Casimir bounds for a Heisenberg magnet on an infinite decorated chain of four sites per cell

Site i has spin sᵢ and spin vector Sᵢ (ħ = 1). H is the sum of h over all shifts of the site numbers by multiples of 4. Enclose the ground-state energy per cell, e₀, for
  (a) h = 5S₁·S₂ + 2S₁·S₃ + 2S₁·S₅ + 3S₂·S₅ + 3S₃·S₄ + 5S₃·S₅, with all spins 1/2
  (b) h = S₁·S₂ + S₁·S₃ + 3S₁·S₅ + 2S₂·S₅ + S₃·S₄ + 3S₃·S₅, with all spins 1/2
  (c) h = S₁·S₂ + S₁·S₃ + S₁·S₅ + 2S₂·S₅ + 3S₃·S₄ + 2S₃·S₅, with all spins 3/2

(a) Giving each term its own lowest eigenvalue, e₀ ≥ −15. Larger blocks can do better, and the addition of angular momenta solves some of them. Translates of a term count as the same term.

If the spins of two groups of sites add up to p ≥ q, the scalar product of their spin vectors is at least −q(p + 1). Allowing stars (a site with some of its neighbours), write h as the sum of the left sides in
  2S₁·S₂ ≥ −2·(1/2)·(3/2) = −3/2
  S₃·S₄ ≥ −(1/2)·(3/2) = −3/4
  S₅·(S₂ + S₃ + S₆) ≥ −(1/2)·(5/2) = −5/4
  S₅·(S₂ + S₃ + S₆ + S₇) ≥ −(1/2)·3 = −3/2
  S₅·(S₁ + S₂ + S₃ + S₆ + S₇ + S₉) ≥ −(1/2)·4 = −2
  2S₃·(S₄ + S₅) ≥ −2·(1/2)·2 = −2
The shared terms add up: 2 + 1 + 1 + 1 = 5 for S₁·S₂; 1 + 2 = 3 for S₃·S₄; 1 + 1 + 1 = 3 for S₂·S₅; 1 + 1 + 1 + 2 = 5 for S₃·S₅; 1 + 1 = 2 for S₁·S₃; 1·2 = 2 for S₁·S₅. So e₀ ≥ −9.

Over all pairs of a group with total spin S, Σ Sᵢ·Sⱼ = [S(S+1) − Σ sᵢ(sᵢ+1)]/2. Allowing fully connected groups, write h as the sum of the left sides in
  S₁·S₂ ≥ −3/4
  S₅·(S₃ + S₆) ≥ −(1/2)·2 = −1
  S₅·(S₂ + S₃ + S₆ + S₇) ≥ −3/2
  2S₃·(S₄ + S₅) ≥ −2
  S₃·(S₁ + S₄ + S₅) ≥ −5/4
  2[S₁·S₂ + S₁·S₅ + S₂·S₅] ≥ 2(3/4 − 3·(3/4))/2 = −3/2
Here 1 + 1 + 1 + 2 = 5 for S₁·S₂; 1 + 1 + 2 + 1 = 5 for S₃·S₅; 1 + 2 = 3 for S₂·S₅; 1 + 1 = 2 for S₁·S₃; 2 + 1 = 3 for S₃·S₄. So e₀ ≥ −8. Allowing bipartite blocks (two groups with every bond between them) gains nothing.

For an upper bound, take the state, repeated every four sites, with
  S₃ + S₆ (spin 1) and S₄ + S₅ (spin 1) coupled to spin 0, with scalar product −2
In a group of sites at its largest spin p, Sᵢ acts as sᵢ/p times the group's spin, and an inner bond gives sᵢsⱼ. A bond between separate factors of the state gives ⟨Sᵢᶻ⟩⟨Sⱼᶻ⟩. This gives ⟨h⟩ = 5·(−1/2) + 3·(−1/2) + 5·(−1/2) = −13/2 = −6.5.

Hence −8 ≤ e₀ ≤ −6.5, a gap of 23% of the trial energy's depth below the spectrum's mean (at 0). A ring of 12 sites gives −6.984 (uncertified).

(b) Term by term, e₀ ≥ −33/4.

Allowing stars, write h as the sum of the left sides in
  (1/2)S₅·(S₂ + S₃) ≥ −(1/2)·(1/2)·2 = −1/2
  (1/2)S₅·(S₁ + S₂ + S₃ + S₉) ≥ −(1/2)·(1/2)·3 = −3/4
  S₅·(S₁ + S₂ + S₃ + S₆ + S₇ + S₉) ≥ −2
  S₃·(S₄ + S₅) ≥ −1
Here 1/2 + 1/2 + 1 = 2 for S₂·S₅; 1/2 + 1/2 + 1 + 1 = 3 for S₃·S₅; (1/2)·2 + 1·2 = 3 for S₁·S₅. So e₀ ≥ −17/4 = −4.25.

Allowing fully connected groups, write h as the sum of the left sides in
  (1/2)S₅·(S₂ + S₃) ≥ −1/2
  (1/2)S₅·(S₁ + S₂ + S₃ + S₉) ≥ −3/4
  S₃·(S₄ + S₅) ≥ −1
  S₁·S₂ + S₁·S₅ + S₂·S₅ ≥ (3/4 − 3·(3/4))/2 = −3/4
  S₁·S₃ + S₁·S₅ + S₃·S₅ ≥ −3/4
Here 1/2 + 1/2 + 1 = 2 for S₂·S₅; 1/2 + 1/2 + 1 + 1 = 3 for S₃·S₅; (1/2)·2 + 1 + 1 = 3 for S₁·S₅. So e₀ ≥ −15/4 = −3.75. Allowing bipartite blocks gains nothing.

For an upper bound, take the state, repeated every four sites, with
  S₂ + S₃ (spin 1) and S₄ + S₅ (spin 1) coupled to spin 0, with scalar product −2
This gives ⟨h⟩ = 2·(−1/2) − 1/2 + 3·(−1/2) = −3.

Hence −3.75 ≤ e₀ ≤ −3, a gap of 25% of the trial energy's depth below the spectrum's mean (at 0). A ring of 12 sites gives −3.126.

(c) Term by term, e₀ ≥ −75/2.

Allowing stars, write h as the sum of the left sides in
  S₅·S₂ ≥ −(3/2)·(5/2) = −15/4
  2S₃·S₄ ≥ −2·(3/2)·(5/2) = −15/2
  (1/2)S₅·(S₂ + S₃ + S₆ + S₇) ≥ −(1/2)·(3/2)·7 = −21/4
  (1/2)S₅·(S₁ + S₂ + S₃ + S₆ + S₇ + S₉) ≥ −(1/2)·(3/2)·10 = −15/2
  S₃·(S₄ + S₅) ≥ −(3/2)·4 = −6
Here 1 + 1/2 + 1/2 = 2 for S₂·S₅; 2 + 1 = 3 for S₃·S₄; 1/2 + 1/2 + 1 = 2 for S₃·S₅; 1/2 + 1/2 = 1 for S₁·S₂, S₁·S₃; (1/2)·2 = 1 for S₁·S₅. So e₀ ≥ −30.

Allowing fully connected groups, write h as the sum of the left sides in
  S₅·S₂ ≥ −15/4
  S₃·S₄ ≥ −15/4
  S₃·(S₄ + S₅) ≥ −6
  S₃·(S₁ + S₄ + S₅) ≥ −(3/2)·(11/2) = −33/4
  S₁·S₂ + S₁·S₅ + S₂·S₅ ≥ (3/4 − 3·(15/4))/2 = −21/4
Here 1 + 1 = 2 for S₂·S₅, S₃·S₅; 1 + 1 + 1 = 3 for S₃·S₄. So e₀ ≥ −27. Allowing bipartite blocks gains nothing.

For an upper bound, take the state, repeated every eight sites, with
  S₄ + S₅ (spin 3) and S₂ + S₃ (spin 3) coupled to spin 0, with scalar product −12
  S₈ + S₉ (spin 3) and S₆ + S₇ (spin 3) coupled to spin 0, with scalar product −12
Two cells give e₀ ≤ [2·(−3) + 3·(−3) + 2·(−3) + 2·(−3) + 3·(−3) + 2·(−3)]/2 = −21.

Hence −27 ≤ e₀ ≤ −21, a gap of 29% of the trial energy's depth below the spectrum's mean (at 0).